Ground-state conditions that use the Hamiltonian: the π electrons of the molecule N=C(O)C=O with its C2–O3 bond stretched to 1.55 Å

The molecule C₂H₃NO₂ (SMILES N=C(O)C=O, with its heavy atoms numbered from the left), with its C2–O3 bond stretched from 1.33 to 1.55 Å. Bond lengths in Å: N–C2 1.26; C4–O5 1.20. We keep 6 electrons in 5 localized RHF/6-31G orbitals, and freeze the other 32. Filled in the mean field: 1 = π(C4–O5), 2 = π(N–C2), 3 = p(O3). Empty: 4 = π*(C4–O5), 5 = π*(N–C2).

H = Σ h_pq E_pq + ½ Σ (pq|rs)(E_pq E_rs − δ_qr E_ps), where E_pq = a_p†a_q + b_p†b_q, and a and b annihilate up and down electrons. Our bounds are for this finite model, defined by these rounded integrals, with h_pq = h_qp, (pq|rs) = (qp|rs) = (rs|pq) and all others zero. Repulsion integrals under 5 were replaced by their mean field. All energies are in millihartree.
h11 = −1888, h22 = −1932, h33 = −2102, h44 = −1555, h55 = −1637, h12 = −35, h13 = 1, h14 = −16, h15 = 16, h23 = −52, h24 = 3, h25 = 116, h34 = 5, h35 = −19, h45 = 56
(11|11) = 566, (11|22) = 217, (11|33) = 161, (11|44) = 528, (11|55) = 223, (22|22) = 494, (22|33) = 251, (22|44) = 239, (22|55) = 500, (33|33) = 745, (33|44) = 184, (33|55) = 289, (44|44) = 560, (44|55) = 250, (55|55) = 534
(12|12) = 5, (14|14) = 166, (15|15) = 6, (24|24) = 11, (25|25) = 155, (35|35) = 24, (45|45) = 6
(11|13) = −5, (11|14) = −92, (11|15) = 34, (11|24) = 36, (11|25) = −26, (11|35) = −10, (11|45) = −5, (22|12) = −9, (22|14) = 27, (22|15) = −25, (22|23) = −6, (22|24) = −36, (22|25) = 34, (22|35) = −37, (22|45) = 5, (33|14) = 27, (33|15) = −8, (33|24) = −10, (33|25) = −49, (33|34) = −5, (33|35) = 89, (33|45) = 10, (44|12) = 13, (44|15) = 29, (44|23) = 6, (44|24) = 39, (44|25) = −39, (44|35) = −10, (44|45) = 6, (55|12) = −6, (55|14) = 32, (55|15) = −26, (55|24) = −37, (55|25) = 6, (55|35) = −35, (55|45) = 10
(12|14) = 18, (12|25) = −17, (14|15) = −11, (14|25) = −12, (14|45) = 18, (15|24) = 6, (15|25) = −7, (23|25) = −24, (24|25) = −7, (25|35) = −8, (25|45) = −22

We want to raise a lower bound on the energy E of the lowest singlet by using that it is an eigenstate, and not just any state. The variational 2-RDM (two-electron reduced density matrix) lower bound, or bootstrap, is a semidefinite program. Its unknowns are the one- and two-body moments (expectation values), and it minimizes ⟨H⟩ under conditions that the true state meets. The moments that it finds, the minimizer, need not be those of any state. They can be taken real, and averaged over spin rotations. They obey the sum rules ⟨N⟩ = 6, ⟨E_pq N⟩ = 6⟨E_pq⟩ and ⟨S²⟩ = 0, with ⟨b_p†a_q S₊⟩ = 0 since S₊ = Σ a_p†b_p annihilates a singlet. The usual conditions are ⟨O†O⟩ ≥ 0 for every O that removes two electrons (the P condition), adds two (Q) or moves one (G), and each splits into a singlet and a triplet block by the spin of O. We first tried the removal, attachment and spin-flip conditions below on top of P, Q and G, with thresholds just under the exact ones, but together they closed under 1% of the gap. So, to give them more to do, we start with G alone. At each step we try further conditions, going on to larger ones, up to a limit, if none gains much. We shortlist them by their results, and from that list keep the cheapest that gains at least half as much as the best.

For orbital 1, say, α1 = a1†a1, β1 = b1†b1, α1′ = 1 − α1, n1 = E11, m1 = 2 − n1, S1 is its spin, and z1, s1 and d1 project on zero, single and double occupation. A configuration lists the number of electrons in each orbital. The upper bound comes from a trial state, here the lowest singlet eigenvector, at −7602.253. Its main configurations, with their weights rounded down, are 22200 91.2%, 20202 3.8%, 02220 3.8%, 12210 0.19%, 02211 0.17%, 00222 0.14%. Numbers are computed in floating point unless they are called proved. Proved bounds are rounded outwards. Unproved energies and gains can be off by 1 in their last digit, as we round them so that they add up. Working uses the printed numbers, an expectation value given without working uses the unrounded moments, and a 0 may be a small number rounded.

If O takes the state into sectors whose energies are all at least E + Δ, then ⟨O†[H, O]⟩ ≥ Δ⟨O†O⟩. With O a combination of single annihilators (removal) or creators (attachment), this is a matrix condition on the two-body moments, as in the extended Koopmans theorem. For spin flips, O is a combination of the a_p†b_q, and we add the same inequality for O†, which cancels the three-body terms.

We need proved thresholds Δ. The trial state proves E ≤ −7602.252, and P, Q and G prove these bounds on the neighbouring sectors, all rounded outwards.
Removing an electron gives a doublet, at least −7160.856. So removal energies are at least −7160.856 − (−7602.252) ≥ 441.
Adding an electron gives a doublet, at least −7482.265. So attachment energies are at least −7482.265 − (−7602.252) ≥ 119.
Flipping a spin gives a triplet, at least −7453.081. So spin-flip energies are at least −7453.081 − (−7602.252) ≥ 149.

Step 1. G alone gives −7608.428, which leaves a gap of 6.175. We show a few of the moments, rounded, in units of 10⁻⁴. We mostly pick ones that differ a lot from the trial state's, or that a test below depends on.
moment | meaning | trial state | minimizer
m3 | holes in p(O3) | 14 | 270
z3 | p(O3) empty | 2 | −112
m2n4 | holes in π(N–C2) times electrons in π*(C4–O5) | 109 | 915
S1·S2 | spin correlation of π(C4–O5) and π(N–C2) | −6 | 56
S2·S3 | spin correlation of π(N–C2) and p(O3) | −7 | −179
E42² | a pair from π(N–C2) to π*(C4–O5) | −130 | −2674
E52² | a pair from π(N–C2) to π*(N–C2) | −3930 | −4097
Against the trial state, the minimizer changes the terms of H that move no electrons by +7.86. Among the others, it saves most on moving a pair from π(N–C2) to π*(C4–O5) (−2.80), then a pair from π(N–C2) to π*(N–C2) (−2.58), then a pair from p(O3) to π*(N–C2) (−2.53).
With K = n4 + n5 electrons excited, ⟨K(K − 1)⟩/⟨K⟩ would be 1 for double excitations alone. It is 1.06 in the trial state and 1.62 in the minimizer, whose excitations come in larger bunches.

The largest Δ at which each condition holds in the trial state is 464 for removal, 134 for attachment and 185 for spin flips, and in the minimizer 479, 139 and 15. That leaves out the eigenvectors of the right-hand side's matrix with eigenvalues under 0.0001.

At each step we search separately for broken removal, attachment and spin-flip inequalities, and reserve up to two numbered tests for them in this step, and up to one in each later step, even if other kinds of test promise more. To find the other numbered tests, we scan thousands of simple inequalities at the minimizer, and pick a few that it breaks, favouring short ones with a large estimated gain.

(1) This tests the energy of flipping a spin in p(O3), with O = a3†b3. We write out the commutator's largest terms, with the moments as plain numbers, and add the others last.
⟨[O†, [H, O]]⟩ = ⟨58 E32 + 8 E52E53 + 89 E53m3 − 6 E32n4 + 8 E52E35 − 6 E32m2 + 24 E52E23 + …⟩ = 58(0.0154) + 8(0.0443) + 89(0.0015) − 6(−0.0173) + 8(−0.0126) − 6(0.0132) + 24(0.0027) + 0.01 ≈ 1.38
⟨O†O + OO†⟩ = ⟨m3 − 2 z3⟩ = 0.0494
With Δ = 149, ⟨[O†, [H, O]]⟩ − Δ⟨O†O + OO†⟩ = 1.38 − 149(0.0494) ≈ −5.98, which is impossible. The trial state gives 0.62.

(2) W = 2 S2·S3 − S1·S2 vanishes unless π(N–C2) has an unpaired electron. If only orbital 3 has one too, W ≥ −3/2, and if only 1 has, W ≥ −¼. If both have, W is ¼ in the quartet and −¼ ± ½√7 in the doublets. So, rounding down, W ≥ −(13/8) s2.
⟨(13/8) s2 + 2 S2·S3 − S1·S2⟩ = (13/8)(155) + 2(−179) − 56 ≈ −162, which is impossible. The trial state gives 44. Mixing in 162/206 ≈ 79% of the trial state would repair it, so alone it can close at most that much of the gap.

Erdahl's T1 condition is ⟨O†O + OO†⟩ ≥ 0 for any sum O of products of three annihilators. The three-body terms cancel. Three sets in braces give the orbitals for each of O's three factors. We can ask that a few orbitals have a positive reduced density matrix, with only the electron numbers and spins that the other orbitals can complete. Its higher moments are new unknowns, shared with any other condition on those orbitals.
A condition's cost is its number of Lagrange multipliers: one for an equation or inequality, and r(r + 1)/2 for each spin block with r rows, which makes 1000 for P, Q and G. Its least eigenvalue is that of its matrix at the current minimizer, in the moments' units, with a row for each distinct product of operators. Its gain is the rise in the bound when we add it and solve again. A density matrix has a row for each allowed state. Higher moments are chosen to make the least eigenvalue as large as possible, even where kept conditions share them.
To search for good orbitals for a type of condition, we estimate the gains of many choices, solve with up to three of the most promising, and list the best. Other candidates may just take the orbitals of a numbered test. In all we solve with 16 conditions, and list 12.
condition | cost | least eigenvalue | gain
(1) alone | 1 | – | 1.204
(2) alone | 1 | – | 0.192
attachment energies ≥ 119 | 15 | – | 0.000
density matrix of {3,5} | 15 | −40 | 2.544
removal energies ≥ 441 | 15 | – | 0.000
triplet P | 55 | 11 | 0.000
triplet Q | 55 | −57 | 0.933
(2) for every choice of orbitals | 60 | – | 0.192
T1 on {4}{1,5}{1,2,4,5} | 61 | −115 | 0.828
singlet Q | 120 | −781 | 4.694
singlet P | 120 | −670 | 2.303
spin-flip energies ≥ 149 | 325 | – | 1.792
We keep the density matrix of {3,5}, and the gap falls to 3.631.

Step 2.
moment | meaning | trial state | minimizer
m1 | holes in π(C4–O5) | 883 | 859
m1n4 | holes in π(C4–O5) times electrons in π*(C4–O5) | 1684 | 1744
m2n4 | holes in π(N–C2) times electrons in π*(C4–O5) | 109 | 800
n4n5 | electrons in π*(C4–O5) times electrons in π*(N–C2) | 108 | 665
E42² | a pair from π(N–C2) to π*(C4–O5) | −130 | −2598
⟨K(K − 1)⟩/⟨K⟩ is 1.61, against 1.06 in the trial state.

T2 is like T1, but for products of a creator followed by two annihilators.
(3) This tests the amplitude for moving a pair from π(N–C2) to π*(C4–O5) with the T2 operators u = b4†a2a5, v = b5†a4a5 and w = b2†a4a5, writing (u,v) for ⟨u†v + vu†⟩.
(u,u) = ⟨α2β4′α5 + α2′β4α5′⟩ = ⟨α5 + α2′β4 − α2′α5 − β4α5⟩ = 445 + 196 − 449 − 181 = 11
(v,v) = ⟨α4α5β5′ + α4′α5′β5⟩ = ⟨β5 + α4α5 − α4β5 − α5β5⟩ = 445 + 151 − 181 − 406 = 9
(w,w) = ⟨β2′α4α5 + β2α4′α5′⟩ = ⟨1 − β2′ − α4 − α5 + β2′α4 + β2′α5 + α4α5⟩ = 10000 − 501 − 495 − 445 + 196 + 447 + 151 = 9353
(u,v) = ⟨−a4†b4†b5a2⟩ = −60
(u,w) = ⟨−a4†b4†b2a2⟩ = 1299
(v,w) = ⟨b5†b2 − b5†b2α4 − b5†b2α5⟩ = −72 − 7 − 22 = −101
For O = 11u + 4v − w, (O,O) = 121(11) + 16(9) + 9353 + 88(−60) − 22(1299) − 8(−101) = −22222, which is impossible. The trial state gives 9763. So alone it can close at most 22222/31985 ≈ 69% of the gap.

(4) X = n4 − m1, the electrons in π(C4–O5) and π*(C4–O5) less 2, takes integer values, so X² ≥ X.
⟨X⟩ = ⟨n4 − m1⟩ = 990 − 859 = 131
⟨X²⟩ = ⟨m1 + n4 + 2 z1 + 2 d4 − 2 m1n4⟩ = 859 + 990 + 2(405) + 2(446) − 2(1744) = 63
⟨½X(X − 1)⟩ = ½(63) − ½(131) = −34, which is impossible. The trial state gives 26.6. So alone it can close at most 34/60.6 ≈ 56% of the gap.

The stability condition is ⟨[O†, [H, O]]⟩ ≥ 0 for every combination O of the E_pq, which keeps N and S and so can't lower the energy.
We solve with 17 conditions, and list 13.
condition | cost | least eigenvalue | gain
(3) alone | 1 | – | 0.907
(4) alone | 1 | – | 0.160
(3) with any coefficients | 6 | −178 | 1.222
attachment energies ≥ 119 | 15 | – | 0.000
density matrix of {1,4} | 15 | −6.3 | 0.274
removal energies ≥ 441 | 15 | – | 0.000
triplet Q | 55 | −37 | 0.606
triplet P | 55 | −35 | 0.473
T1 on {1}{1,2,4}{2,4,5} | 72 | −194 | 1.660
singlet P | 120 | −641 | 2.470
singlet Q | 120 | −637 | 2.150
stability condition | 325 | – | 0.000
spin-flip energies ≥ 149 | 325 | – | 0.000
The last addition has raised the gain of triplet P from 0.000 to 0.473. We keep T1 on {1}{1,2,4}{2,4,5}, and the gap falls to 1.971.

Step 3.
moment | meaning | trial state | minimizer
m1m2 | holes in π(C4–O5) times holes in π(N–C2) | 84 | 369
m2n4 | holes in π(N–C2) times electrons in π*(C4–O5) | 109 | 497
E41² | a pair from π(C4–O5) to π*(C4–O5) | −3918 | −3989
E51² | a pair from π(C4–O5) to π*(N–C2) | −116 | −1358
E54² | a pair from π*(C4–O5) to π*(N–C2) | 54 | −88
⟨K(K − 1)⟩/⟨K⟩ is 1.33, against 1.06 in the trial state.

(5) This tests the amplitude for moving a pair from π(N–C2) to π*(N–C2) with the T1 operators u = a3a5b5, v = a3a4b4, w = a1b1a3 and x = a2b2a3.
(u,u) = ⟨α3α5β5 + α3′α5′β5′⟩ = ⟨α3′ − α3′α5 − α3′β5 + α5β5⟩ = 400
(v,v) = ⟨α3α4β4 + α3′α4′β4′⟩ = ⟨α3′ − α3′α4 − α3′β4 + α4β4⟩ = 448
(w,w) = ⟨α1β1α3 + α1′β1′α3′⟩ = ⟨1 − α1′ − β1′ − α3′ + α1′β1′ + α1′α3′ + β1′α3′⟩ = 9507
(x,x) = ⟨α2β2α3 + α2′β2′α3′⟩ = ⟨1 − α2′ − β2′ − α3′ + α2′β2′ + α2′α3′ + β2′α3′⟩ = 9485
(u,v) = ⟨a5†b5†b4a4⟩ = −44
(u,w) = ⟨a5†b5†b1a1⟩ = −679
(u,x) = ⟨a5†b5†b2a2⟩ = −1996
(v,w) = ⟨a4†b4†b1a1⟩ = −1994
(v,x) = ⟨a4†b4†b2a2⟩ = −330
(w,x) = ⟨a2†b2†b1a1⟩ = −109
For O = 5u + 4v + w + x, (O,O) = 25(400) + 16(448) + 9507 + 9485 + 40(−44) + 10(−679) + 10(−1996) + 8(−1994) + 8(−330) + 2(−109) = −11160, which is impossible. The trial state gives 827.

We solve with 15 conditions, and list 11.
condition | cost | least eigenvalue | gain
(5) alone | 1 | – | 0.578
(5) with any coefficients | 10 | −274 | 0.695
density matrix of {1,4} | 15 | −5.2 | 0.139
removal energies ≥ 441 | 15 | – | 0.000
attachment energies ≥ 119 | 15 | – | 0.000
T1 on {4}{1,5}{1,4,5} | 22 | −47 | 0.236
triplet Q | 55 | −25 | 0.279
triplet P | 55 | −21 | 0.190
singlet Q | 120 | −367 | 1.323
singlet P | 120 | −291 | 1.088
spin-flip energies ≥ 149 | 325 | – | 0.000
We keep (5) with any coefficients, and the gap falls to 1.276.

Step 4.
moment | meaning | trial state | minimizer
m1m2 | holes in π(C4–O5) times holes in π(N–C2) | 84 | 161
m1n4 | holes in π(C4–O5) times electrons in π*(C4–O5) | 1684 | 1730
m2n4 | holes in π(N–C2) times electrons in π*(C4–O5) | 109 | 243
E21 | an electron from π(C4–O5) to π(N–C2) | 126 | 166
E41² | a pair from π(C4–O5) to π*(C4–O5) | −3918 | −3951
Against the trial state, the minimizer changes the terms of H that move no electrons by +2.35. Among the others, it saves most on moving a pair from π(C4–O5) to π*(C4–O5) (−0.55), then a pair from π(N–C2) to π*(N–C2) (−0.51), then a pair from π(N–C2) to π*(C4–O5) (−0.49).

(6) This tests the amplitude for moving an electron from π*(C4–O5) to π*(N–C2) with the Q operators u = b1†b4†, v = b1†b5† and w = b2†b4†.
⟨u†u⟩ = ⟨β1′β4′⟩ = ⟨β1′ − β1′β4⟩ = 442 − 437 = 5
⟨v†v⟩ = ⟨β1′β5′⟩ = ⟨β1′ − β1′β5⟩ = 442 − 39 = 403
⟨w†w⟩ = ⟨β2′β4′⟩ = ⟨β2′ − β2′β4⟩ = 464 − 66 = 398
⟨u†v⟩ = ⟨−b5†b4β1′⟩ = 68
⟨u†w⟩ = ⟨−b2†b1 + b2†b1β4⟩ = −83 + 30 = −53
⟨v†w⟩ = ⟨b1†b5†b4b2⟩ = −13
For O = 8u − v + w, ⟨O†O⟩ = 64(5) + 403 + 398 − 16(68) + 16(−53) − 2(−13) = −789, which is impossible. The trial state gives 194. So alone it can close at most 789/983 ≈ 80% of the gap.

Braces limit O to some orbitals.
We solve with 13 conditions, and list 10.
condition | cost | least eigenvalue | gain
(6) alone | 1 | – | 0.162
density matrix of {2,3} | 15 | −0.15 | 0.003
removal energies ≥ 441 | 15 | – | 0.000
attachment energies ≥ 119 | 15 | – | 0.000
T1 on {1,4,5} | 37 | −14 | 0.108
triplet P | 55 | −12 | 0.124
triplet Q | 55 | −17 | 0.229
singlet P | 120 | −60 | 0.393
singlet Q | 120 | −198 | 0.674
spin-flip energies ≥ 149 | 325 | – | 0.000
We keep singlet Q, and the gap falls to 0.602.

Step 5.
moment | meaning | trial state | minimizer
m2n4 | holes in π(N–C2) times electrons in π*(C4–O5) | 109 | 158
n4n5 | electrons in π*(C4–O5) times electrons in π*(N–C2) | 108 | 155
E51 | an electron from π(C4–O5) to π*(N–C2) | −61 | −134
E51E42 | electrons from π(C4–O5) to π*(N–C2) and from π(N–C2) to π*(C4–O5) | −667 | −785
E51E54 | electrons from π(C4–O5) to π*(N–C2) and from π*(C4–O5) to π*(N–C2) | −7 | −110

(7) This tests the amplitude for moving two electrons from π(C4–O5) and π*(C4–O5) to π*(N–C2) with the T2 operators u = b5†a1a4, v = b1†a1a5 and w = b4†a4a5.
(u,u) = ⟨α1α4β5′ + α1′α4′β5⟩ = ⟨α4 − α1′α4 + α1′β5 − α4β5⟩ = 447 − 433 + 40 − 47 = 7
(v,v) = ⟨α1β1′α5 + α1′β1α5′⟩ = ⟨α1′ − α1′β1′ − α1′α5 + β1′α5⟩ = 447 − 429 − 44 + 40 = 14
(w,w) = ⟨α4β4′α5 + α4′β4α5′⟩ = ⟨β4 − α4β4 + α4α5 − β4α5⟩ = 447 − 412 + 31 − 47 = 19
(u,v) = ⟨−a5†b5†b1a4⟩ = 55
(u,w) = ⟨a5†b5†b4a1⟩ = −55
(v,w) = ⟨−a1†b4†b1a4⟩ = −11
For O = 2u − v + w, (O,O) = 4(7) + 14 + 19 − 4(55) + 4(−55) − 2(−11) = −357, which is impossible. The trial state gives 47.

We solve with 14 conditions, and list 10.
condition | cost | least eigenvalue | gain
(7) alone | 1 | – | 0.046
removal energies ≥ 441 | 15 | – | 0.000
attachment energies ≥ 119 | 15 | – | 0.000
density matrix of {1,2} | 15 | 1.2 | 0.000
(7) for every choice of orbitals | 30 | – | 0.046
triplet Q | 55 | −5.5 | 0.024
triplet P | 55 | −1.9 | 0.003
T1 on {1,4}{1,4}{2,4,5} | 58 | −14 | 0.214
singlet P | 120 | −63 | 0.154
spin-flip energies ≥ 149 | 325 | – | 0.000
The last addition has cut the gain of triplet P from 0.124 to 0.003. We keep T1 on {1,4}{1,4}{2,4,5}, and the gap falls to 0.388.

How much does the threshold matter? The least spin-flip energy, from the sectors' lowest eigenvalues, is 183.6. We impose the spin-flip condition with several thresholds, valid or not.
Δ | bound at the start | with our other additions
−51 | −7608.428 | −7602.641
149 | −7606.636 | −7602.641
189 | −7605.872 | −7602.569
234 | over 100 above the trial state | over 100 above the trial state
284 | over 100 above the trial state | over 100 above the trial state
From Δ = 234 on, a result lies above the trial state's −7602.253. So a threshold that is only guessed can give a false bound.

T2′ extends T2 by letting each of its two squares add its own single annihilators, on any of the same orbitals, to O.
Our five additions cost 275. Leaving out each addition in turn would lose 0.000, 0.333, 0.034, 0.760 and 0.214. So the density matrix of {3,5} could now be dropped. For comparison, P, Q and G leave 0.739 alone, or 0.000 with all of T2′.

For the conditions that we kept, the Lagrange multipliers write H as a constant plus terms with nonnegative expectation values (a sum-of-squares certificate, too long to print). Rounding them and the trial state, checking in exact arithmetic and rounding the result outwards proves −7602.641 ≤ E ≤ −7602.252.
Evaluating the certificate in the trial state shows where the remaining gap is, rounded so as to add up: 0.258 in G, 0.024 in T1 on {1}{1,2,4}{2,4,5}, 0.017 in (5) with any coefficients, 0.041 in singlet Q and 0.048 in T1 on {1,4}{1,4}{2,4,5}. The other condition has under 0.001.